Density-matrix bounds for MgH₃⁻ as the orbital space grows

The model geometry is planar D3h, with these bond lengths in Å: each Mg–H 1.81. H(M) is the Coulomb Hamiltonian of 6 electrons in the 3 highest filled orbitals of restricted Hartree–Fock/cc-pVDZ and the first M − 3 of their MP2 natural virtual orbitals, with 5 inner orbitals (3 a₁, 1 b₁, 1 b₂) kept full. This finite model is defined by its integrals in double precision, and its lower bounds say nothing about the continuum.

Orbitals (C2v labels; main atomic weights; outer means beyond the valence shells):
1 (a₁): σ(Mg–H); H 1s 58%, Mg 3s 42%
2 (a₁): σ(Mg–H1); H1 1s 58%, H2/H3 1s 29%
3 (b₂): σ(Mg–H2, Mg–H3); H2/H3 1s 88%, Mg 3p 11%
4 (a₁): σ*(Mg–H); Mg 3s 55%, H 1s 41%
5 (a₁): σ*(Mg–H1); Mg 3p 76%, H1 1s 7%, non-valence 13%
6 (b₂): on Mg; Mg 3p 76%, H2/H3 1s 11%, non-valence 13%
7 (a₁), 8 (b₂), 9 (a₁): outer
10 (b₁): Mg 3pπ
11 (a₁), 12 (b₂), 13 (a₂), 14 (b₁): outer
15 (b₂): outer H p

E(M) is its lowest singlet eigenvalue, in millihartree (mEh) from the Hartree–Fock determinant Φ, at −201.3049 hartree. How tight are the lower bounds at M = 4, 6, 8, 9, 10, 14 and 15, and does a bound for one space hold in the next?

Energy bounds are rounded outwards (lower ones down, upper ones up), and the tabulated MP2, CCSD and CCSD(T) energies towards E. The gaps and percentages that follow come from the printed numbers, and are rounded up where marked ≤.

⟨H⟩ is linear in the one- and two-electron density matrices (the moments), so its minimum under conditions that every state obeys is a lower bound, here certified in interval arithmetic. The minimizing moments are called the optimum. With annihilators a, occupations n = a†a and their total N, ⟨B†B⟩ ≥ 0 for any linear combination B of monomials aa (D), a†a† (Q) or a†a (G). For aaa (T1) or a†aa (T2), the three-electron terms cancel in ⟨B†B + BB†⟩ ≥ 0. The moments are spin-invariant, and obey the sum rules ⟨X(N − 6)⟩ = ⟨XS_z⟩ = 0 for X = 1 or a†a.

The MP2 occupations of orbitals 4 to 15 are 0.014, 0.0092, 0.0092, 0.0051, 0.0051, 0.0048, 0.0041, 0.0030, 0.0030, 0.0030, 0.0030, 0.0017. Full CI gives the trial states Ψ, which are numerically exact.
M | determinants | totally symmetric singlet functions | distinct moments | E ≤
4 | C(4,3)² = 16 | 7 | 53 | −6.1451
6 | C(6,3)² = 400 | 95 | 204 | −37.9534
8 | C(8,3)² = 3,136 | 606 | 583 | −45.7617
9 | C(9,3)² = 7,056 | 1,292 | 918 | −56.7544
10 | C(10,3)² = 14,400 | 1,574 | 1,001 | −58.0480
14 | C(14,3)² = 132,496 | 10,792 | 2,863 | −80.03
15 | C(15,3)² = 207,025 | 16,683 | 3,795 | −85.77

Lower bounds, each with its gap over the correlation energy −E(M) and its seconds (– was not run):
M | DQ | DQG | DQG+T1 | DQG+T1+T2
4 | −6.1452 (≤ 0.0017%, 0.02) | −6.1452 (≤ 0.0017%, 0.03) | −6.1452 (≤ 0.0017%, 0.03) | −6.1452 (≤ 0.0017%, 0.07)
6 | −57.91 (53%, 0.04) | −39.929 (5.2%, 0.08) | −38.0988 (0.38%, 0.1) | −37.9614 (0.021%, 0.8)
8 | −86.6 (89%, 0.2) | −51.51 (13%, 0.4) | −48.22 (5.4%, 0.8) | −45.8360 (0.16%, 6.0)
9 | −110.3 (94%, 0.5) | −61.16 (7.8%, 0.8) | −59.15 (4.2%, 2.0) | −56.7966 (0.074%, 18)
10 | −113.8 (96%, 0.6) | −62.88 (8.3%, 1.1) | −60.99 (5.1%, 2.3) | −58.1077 (0.10%, 25)
14 | −170.6 (113%, 13) | −85.93 (7.4%, 19) | – | –
15 | −179.5 (109%, 37) | −89.85 (4.8%, 52) | – | –
At M = 4 there are only two holes, for which Q is exact.

At M = 6 (moments are uncertified), the DQG optimum violates T1, for example on orbitals 1 [σ(Mg–H)], 3 [σ(Mg–H2, Mg–H3)], 4 [σ*(Mg–H)], 5 [σ*(Mg–H1)] and 6 [on Mg]. Take B₁ = a₆↑a₅↑a₃↓ and B₂ = a₅↑a₄↑a₁↓ (braces are anticommutators).
rounded mean of | Ψ | DQG
{B₁†, B₁} = n₃↓n₅↑n₆↑ + (1−n₃↓)(1−n₅↑)(1−n₆↑) = 1 − n₃↓ − n₅↑ − n₆↑ + n₃↓n₅↑ + n₃↓n₆↑ + n₅↑n₆↑ | 0.0062 | 0.0073
{B₂†, B₂} = n₁↓n₄↑n₅↑ + (1−n₁↓)(1−n₄↑)(1−n₅↑) | 0.0024 | 0.0006
{B₁†, B₂} = −[n₅↑ + (1−n₅↑)]a†₃↓a†₆↑a₄↑a₁↓ = −a†₃↓a†₆↑a₄↑a₁↓ | −0.0038 | −0.0036
In the last column the cross term's size exceeds the Cauchy–Schwarz limit √(0.0073×0.0006) = 0.0021. For B = B₁ + 2B₂, ⟨B†B + BB†⟩ = 0.0073 + 4×0.0006 − 4×0.0036 = −0.0047, against 0.0006 in Ψ. Alone, this 2×2 block gives E ≥ −39.909, closing 1.0% of the gap.

At M = 6, the DQG optimum violates T2, for example on orbitals 4 [σ*(Mg–H)], 5 [σ*(Mg–H1)] and 6 [on Mg]. Take B₁ = a†₄↓a₆↑a₅↑ and B₂ = a†₅↓a₆↑a₄↑.
rounded mean of | Ψ | DQG
{B₁†, B₁} = (1−n₄↓)n₅↑n₆↑ + n₄↓(1−n₅↑)(1−n₆↑) = n₄↓ − n₄↓n₅↑ − n₄↓n₆↑ + n₅↑n₆↑ | 0.0078 | 0.0099
{B₂†, B₂} = n₄↑(1−n₅↓)n₆↑ + (1−n₄↑)n₅↓(1−n₆↑) | 0.0044 | 0.0016
{B₁†, B₂} = −[n₆↑ + (1−n₆↑)]a†₅↑a†₅↓a₄↓a₄↑ = −a†₅↑a†₅↓a₄↓a₄↑ | −0.0050 | −0.0058
In the last column the cross term's size exceeds the Cauchy–Schwarz limit √(0.0099×0.0016) = 0.0040. For B = B₁ + 2B₂, ⟨B†B + BB†⟩ = 0.0099 + 4×0.0016 − 4×0.0058 = −0.0069, against 0.0054 in Ψ. Alone, this 2×2 block gives E ≥ −39.904, closing 1.3% of the gap.

At M = 8, the DQG optimum violates T1, for example on orbitals 1 [σ(Mg–H)], 2 [σ(Mg–H1)], 4 [σ*(Mg–H)], 5 [σ*(Mg–H1)] and 7 [outer]. Take B₁ = a₇↑a₄↓a₁↑, B₂ = a₇↑a₅↓a₂↑, B₃ = a₇↑a₅↓a₁↑ and B₄ = a₇↑a₄↓a₂↑.
rounded mean of | Ψ | DQG
{B₁†, B₁} = n₁↑n₄↓n₇↑ + (1−n₁↑)(1−n₄↓)(1−n₇↑) = 1 − n₁↑ − n₄↓ − n₇↑ + n₁↑n₄↓ + n₁↑n₇↑ + n₄↓n₇↑ | 0.00563 | 0.00652
{B₂†, B₂} = n₂↑n₅↓n₇↑ + (1−n₂↑)(1−n₅↓)(1−n₇↑) | 0.00814 | 0.00606
{B₃†, B₃} = n₁↑n₅↓n₇↑ + (1−n₁↑)(1−n₅↓)(1−n₇↑) | 0.00725 | 0.00458
{B₄†, B₄} = n₂↑n₄↓n₇↑ + (1−n₂↑)(1−n₄↓)(1−n₇↑) | 0.00752 | 0.00426
{B₁†, B₂} = [n₇↑ + (1−n₇↑)]a†₁↑a†₄↓a₅↓a₂↑ = a†₁↑a†₄↓a₅↓a₂↑ | −0.00370 | −0.00427
{B₁†, B₃} = [n₁↑n₇↑ − (1−n₁↑)(1−n₇↑)]a†₄↓a₅↓ = −(1 − n₁↑ − n₇↑)a†₄↓a₅↓ | 0.00005 | 0.00015
{B₁†, B₄} = [n₄↓n₇↑ − (1−n₄↓)(1−n₇↑)]a†₁↑a₂↑ = −(1 − n₄↓ − n₇↑)a†₁↑a₂↑ | 0.00037 | 0.00011
{B₂†, B₃} = [n₅↓n₇↑ − (1−n₅↓)(1−n₇↑)]a†₂↑a₁↑ = −(1 − n₅↓ − n₇↑)a†₂↑a₁↑ | 0.00229 | 0.00031
{B₂†, B₄} = [n₂↑n₇↑ − (1−n₂↑)(1−n₇↑)]a†₅↓a₄↓ = −(1 − n₂↑ − n₇↑)a†₅↓a₄↓ | 0.00311 | 0.00197
{B₃†, B₄} = [n₇↑ + (1−n₇↑)]a†₁↑a†₅↓a₄↓a₂↑ = a†₁↑a†₅↓a₄↓a₂↑ | −0.00393 | −0.00398
For B = B₁ + B₂ − 2B₃ − 2B₄, the last column gives ⟨B†B + BB†⟩ = 0.00652 + 0.00606 + 4×0.00458 + 4×0.00426 − 2×0.00427 − 4×0.00015 − 4×0.00011 − 4×0.00031 − 4×0.00197 − 8×0.00398 = −0.00260, against 0.01073 in Ψ. Alone, this 4×4 block gives E ≥ −51.48, closing 0.5% of the gap.

At M = 8, the DQG optimum violates T2, for example on orbitals 1 [σ(Mg–H)], 3 [σ(Mg–H2, Mg–H3)], 4 [σ*(Mg–H)], 5 [σ*(Mg–H1)] and 6 [on Mg]. Take B₁ = a†₅↓a₄↑a₁↑, B₂ = a†₆↓a₅↑a₃↑ and B₃ = a†₄↓a₅↑a₁↑, with {B₁†, B₂} = 0.
rounded mean of | Ψ | DQG
{B₁†, B₁} = n₁↑n₄↑(1−n₅↓) + (1−n₁↑)(1−n₄↑)n₅↓ = n₅↓ + n₁↑n₄↑ − n₁↑n₅↓ − n₄↑n₅↓ | 0.0105 | 0.0121
{B₂†, B₂} = n₃↑n₅↑(1−n₆↓) + (1−n₃↑)(1−n₅↑)n₆↓ | 0.0120 | 0.0079
{B₃†, B₃} = n₁↑(1−n₄↓)n₅↑ + (1−n₁↑)n₄↓(1−n₅↑) | 0.0071 | 0.0029
{B₁†, B₃} = −[n₁↑ + (1−n₁↑)]a†₄↑a†₄↓a₅↓a₅↑ = −a†₄↑a†₄↓a₅↓a₅↑ | −0.0049 | −0.0051
{B₂†, B₃} = −[n₅↑ + (1−n₅↑)]a†₃↑a†₄↓a₆↓a₁↑ = −a†₃↑a†₄↓a₆↓a₁↑ | −0.0039 | −0.0040
For B = B₁ + B₂ + 2B₃, the last column gives ⟨B†B + BB†⟩ = 0.0121 + 0.0079 + 4×0.0029 − 4×0.0051 − 4×0.0040 = −0.0048, against 0.0157 in Ψ. Alone, this 3×3 block gains next to nothing.

The best bounds enclose the fall in E at each step. The last two columns name the first trial state that lies below the smaller space's lower bound.
step | at least | at most | undercuts DQG | undercuts DQ
4 → 6 | −6.1452 − (−37.9534) = 31.8082 | −6.1451 − (−37.9614) = 31.8163 | M = 6 | M = 6
6 → 8 | −37.9614 − (−45.7617) = 7.8003 | −37.9534 − (−45.8360) = 7.8826 | M = 8 | M = 10
8 → 9 | −45.8360 − (−56.7544) = 10.9184 | −45.7617 − (−56.7966) = 11.0349 | M = 9 | none here
9 → 10 | −56.7966 − (−58.0480) = 1.2514 | −56.7544 − (−58.1077) = 1.3533 | M = 14 | none here
10 → 14 | −58.1077 − (−80.03) = 21.9223 | −58.0480 − (−85.93) = 27.882 | M = 14 | none here
14 → 15 | −85.93 − (−85.77) = −0.16, but 0 since the spaces are nested | −80.03 − (−89.85) = 9.82 | none here | none here
So a bound does not carry over: the best one for M = 4, 6, 8, 9 or 10 is provably false in the next space.

Floating-point approximations, and the side of E(M) on which the bounds put them:
M | MP2 | CCSD | CCSD(T)
4 | −5.07 above | −6.1452 undecided | −6.1452 undecided
6 | −24.3 above | −37.831 above | −37.908 above
8 | −30.6 above | −45.54 above | −45.694 above
9 | −37.7 above | −56.55 above | −56.689 above
10 | −39.1 above | −57.82 above | −57.975 above
14 | −56.3 above | −79.75 above | −79.96 above
15 | −60.8 above | −85.50 above | −85.70 above
With all 25 virtual orbitals, MP2 gives −69.6.